Five strictly correlated electrons in a dome-shaped cloud

In continuous three-dimensional space, five electrons have a density ρ ∝ (1 − r²/4)^(3/2) for r < 2. Pairs at distance d repel with w = 1/√(d² + 0.25). V is the least mean repulsion of any plan, a joint distribution of the 5 positions with density ρ.

Bounds on V are rounded outwards (lower ones down, upper ones up), and percentages come from the printed numbers unless stated otherwise.

A first bound uses only ∫r²ρ = 5·1.5 = 7.5. As Σ_{i<j} d² = 5Σ|r_i|² − |Σr_i|², the mean d² of the 10 pairs is at most (1/2)·7.5 = 3.75, and since w is falling and convex in d², V is at least 10 times w at that d²: V ≥ 5.00.

Upper bounds. The mean number N(r) within r is 1, 2, … at r = 0.820, 1.08, 1.29, 1.52. Cut ρ into 2000 thin shells of equal weight, deal them into 400 equally likely configurations, optimize each one's angles and rotate it at random. Placing electrons at N(r) = t, 1 + t, 2 + t, … for 0 < t < 1 gives V ≤ 5.3713, the zigzag t, 2 − t, 2 + t, 4 − t, 4 + t gives 5.3477, and annealing the deal gives 5.3420 (4 s).

Lower bounds. Suppose w ≥ g = u(r) + u(r′) + Σ_{l≤L} K_l(r, r′) P_l(cos θ) at all radii and mutual angles θ, where each kernel K_l is positive semidefinite. Summed over all pairs and self-pairs, its term is a sum of squared multipole moments, which average at least those of ρ (zero for l > 0). So V ≥ 4∫ρu + ½∬ρρK₀ − ½Σ∫ρK_l(r, r). A semidefinite program finds g in 16 radial splines, and interval arithmetic checks it everywhere, lowering it slightly where needed. Gaps to the best plan are relative to its repulsion:
L | unknowns | V ≥ | gap | time | g at r = r′ = 1.2
0 | 136 | 4.3592 | 18% | 5 s | 0.408
1 | 272 | 5.2957 | 0.87% | 6 s | 0.557 + 0.188 cos θ
2 | 408 | 5.3368 | 0.097% | 7 s | 0.591 + 0.237 cos θ + 0.054 P₂
3 | 544 | no gain | 0.097% | 6 s | 0.591 + 0.238 cos θ + 0.055 P₂
4 | 680 | no gain | 0.097% | 8 s | 0.591 + 0.237 cos θ + 0.055 P₂
Terms of g under 0.0005 in size are left out.

So 5.3368 ≤ V ≤ 5.3420. What follows is uncertified. In the best plan, multipole fluctuations account for 21% of the unrounded gap (l = 2). The rest is any other l, w − g on the plan's pairs, and discretization.

The bound's derivative approximates the Kantorovich potential v = δV/δρ; a trap −v would balance the repulsion. The last three columns are averages over the best plan, for an electron at r and for the count within r:
r | N(r) | ρ | v − v(1.8) | outward force | distance to nearest neighbour | count's variance
0.46 | 0.20 | 0.47 | 1.13 | 0.65 | 1.4 | 0.16
0.68 | 0.60 | 0.42 | 0.964 | 0.83 | 1.5 | 0.24
0.84 | 1.06 | 0.38 | 0.824 | 0.89 | 1.5 | 0.39
0.97 | 1.54 | 0.34 | 0.706 | 0.90 | 1.6 | 0.42
1.1 | 2.10 | 0.30 | 0.586 | 0.89 | 1.5 | 0.52
1.2 | 2.56 | 0.26 | 0.495 | 0.90 | 1.5 | 0.37
1.3 | 3.03 | 0.22 | 0.405 | 0.90 | 1.5 | 0.26
1.4 | 3.50 | 0.18 | 0.318 | 0.88 | 1.5 | 0.30
1.5 | 3.93 | 0.15 | 0.233 | 0.84 | 1.6 | 0.23
1.6 | 4.32 | 0.11 | 0.152 | 0.81 | 1.6 | 0.22
1.8 | 4.85 | 0.042 | 0 | 0.73 | 1.6 | 0.13

How closely the rounded series for g follow w at r = r′ = 1.2:
θ | w | L = 1 | L = 2 | L = 3
15° | 1.695 | 0.739 | 0.868 | 0.870
30° | 1.254 | 0.720 | 0.830 | 0.831
45° | 0.956 | 0.690 | 0.772 | 0.773
60° | 0.769 | 0.651 | 0.703 | 0.703
75° | 0.648 | 0.606 | 0.631 | 0.631
90° | 0.565 | 0.557 | 0.564 | 0.564
105° | 0.508 | 0.508 | 0.508 | 0.507
120° | 0.468 | 0.463 | 0.466 | 0.465
150° | 0.422 | 0.394 | 0.420 | 0.419
180° | 0.408 | 0.369 | 0.408 | 0.408

Each program's dual is a relaxed pair distribution. In any plan 5 + 2⟨Σ_{i<j} P_l(cos θ)⟩ is a mean square, but these distributions need to keep it nonnegative only for l ≤ L:
l | L = 1 | L = 2 | L = 3 | plan
1 | 0.1 | 0.1 | 0.1 | 0.1
2 | −2.9 | 0.3 | 0.3 | 0.4
3 | 11 | 5 | 5 | 7
4 | 8 | 12 | 12 | 8
5 | −1.0 | −0.8 | −0.5 | 3
6 | 5 | 6 | 5 | 4

Some of the plan's configurations, as radii and angles from the outermost, with their repulsion before rounding:
1.9 at 0°, 1.4 at 136°, 1.2 at 105°, 1.2 at 103°, 0.37 at 48°: repulsion 5.23
1.7 at 0°, 1.5 at 156°, 1.1 at 97°, 1.1 at 96°, 0.53 at 74°: repulsion 5.31
1.7 at 0°, 1.4 at 143°, 1.2 at 110°, 0.86 at 86°, 0.64 at 78°: repulsion 5.34
1.7 at 0°, 1.4 at 128°, 1.3 at 120°, 0.76 at 83°, 0.72 at 82°: repulsion 5.38
1.7 at 0°, 1.4 at 130°, 1.3 at 119°, 0.79 at 84°, 0.69 at 80°: repulsion 5.36